Jaynes–Cummings–Hubbard model on the simple orthorhombic lattice at filling 2

Each site of the infinite simple orthorhombic lattice holds any number of photons a, and one two-level atom with lowering operator σ, so that n = a†a + σ†σ counts excitations. A site has 2 a-axis bonds, 2 b-axis bonds and 2 c-axis bonds.
H = −Σ_a-axis K_ij − ¼ Σ_b-axis K_ij − ½ Σ_c-axis K_ij + Σ u_i, with K_ij = a_i†a_j + h.c. and u = −30(a†σ + σ†a).
Bound e, the lowest energy per site at mean density ⟨n⟩ = 2.

Bounds and percentage ranges are rounded outwards (lower ends down, upper ends up). Gaps and other percentages come from the printed numbers.

Anderson's bound writes H as a sum of overlapping cluster Hamiltonians h, each at least its lowest level. A chemical potential handles the density: replacing u by v = u + 14n shifts e by 28. Each h conserves N = Σ n, so small N can be diagonalized (levels at or near the minimum are rounded down, to certified floors). For the tail of large N, h is bounded by a sum of one-site floors, since ±K_ij ≤ n_i + n_j, and a tangent to the lower polariton, −30√n, gives u ≥ −31 − (225/31)n.
An a-axis bond has h = −K₁₂ + (2/7)(v₁ + v₂). For N = 0…7 the lowest levels are 0, −5.086, −9.422, −10.329, −10.6454, −10.559, −10.186, −9.598. For whole n the floor is (201/217)n − 62/7 ≥ 0.92n − 62/7 on each end, so h ≥ 0.92N − 124/7, which is at least −10.3543 from N = 8 on.
A b-axis bond has 1/4 times the h of an a-axis bond.
A c-axis bond has 1/2 times the h of an a-axis bond.
So e ≥ −28 − 10.6454 − 2.6614 − 5.3227 ≥ −46.630.

Trial states bound e from above. The best Gutzwiller product of one-site states that was found has probabilities P(0), P(1), … ≈ 0.005, 0.297, 0.447, 0.201, 0.044, 0.006, <0.001, … with |⟨a⟩| = 1.16 and |⟨σ⟩| = 0.42. From its unrounded amplitudes, on-site energy −41.3347 and hopping −4.6799 give e ≤ −46.014. Products of clusters of 2 sites, holding 1/2 of the a-axis bonds, give −46.031. Those of 3 sites, holding 2/3 of the a-axis bonds, give −46.038.

In the table, a cluster's bonds first have equal weights within a class, each with its share of its ends. Then each u, n and bond gets its own weight. The chemical potential is optimized for every entry. Sectors up to the listed N are certified one by one, on symmetric states, which hold the lowest level by Perron–Frobenius. Gaps from the reweighted bounds to −46.038 are relative to T = 4.69, the size of the hopping energy in the cluster product.
clusters | sites | N ≤ | states in the largest sector | e ≥ (equal) | e ≥ (reweighted) | gap | seconds
bonds | 2, 2, 2 | 18 | 37 | −46.630 | −46.630 | 13% | 0.2
pairs of adjacent bonds of one class | 3, 3, 3 | 16 | 529 | −46.413 | −46.408 | 7.9% | 2
4-rings | 4, 4, 4 | 16 | 2776 | −46.340 | −46.317 | 5.9% | 3

Once averaged over the lattice's symmetries, a state has the same ⟨n⟩, ⟨u⟩ and ⟨K⟩ throughout each class, and reweighting exploits that. The optimum of the equally weighted 4-rings has these uncertified averages (leaving out a cluster whose bonds' best weights are nearly 0, where any missing share lies):
part | averages | its best share of the class's u or K
α: 4 sites of degree 2 | ⟨n⟩ = 2.00, ⟨u⟩ = −41.514 | 0.33
2 a-axis bonds α–α | ⟨K⟩ = 2.81 | 0.33
2 b-axis bonds α–α | ⟨K⟩ = 2.59 | 0.99
β: 4 sites of degree 2 | ⟨n⟩ = 2.00, ⟨u⟩ = −41.492 | 0.67
2 a-axis bonds β–β | ⟨K⟩ = 2.80 | 0.67
2 c-axis bonds β–β | ⟨K⟩ = 2.70 | 1.00
After reweighting, ⟨u⟩ = −41.483 on sites, ⟨K⟩ = 2.78 on a-axis bonds, ⟨K⟩ = 2.74 on b-axis bonds and ⟨K⟩ = 2.74 on c-axis bonds. Leaving the weights of n, of u or of the bonds unoptimized gives −46.336, −46.336 or −46.340. With all weights free, also making equivalent sites agree on every P(n) up to n = 5 adds nothing visible. Thus −46.317 ≤ e ≤ −46.038, and the Gutzwiller bound is too high by 0.51% to 6.5% of T.

With the hopping scaled by s, using reweighted pairs of adjacent bonds of one class:
s | e ≥ | Gutzwiller e ≤
1/4 | −42.972 | −42.764
1/2 | −44.037 | −43.757
3/4 | −45.202 (limited by the tail) | −44.862
5/4 | −47.641 | −47.199
3/2 | −48.894 | −48.408
2 | −51.450 | −50.891
As e is concave in s, the true hopping energy at s = 1 is at least (−51.45 + 46.038)/1 = −5.412 and at most (−46.038 + 42.972)/0.75 = −4.088.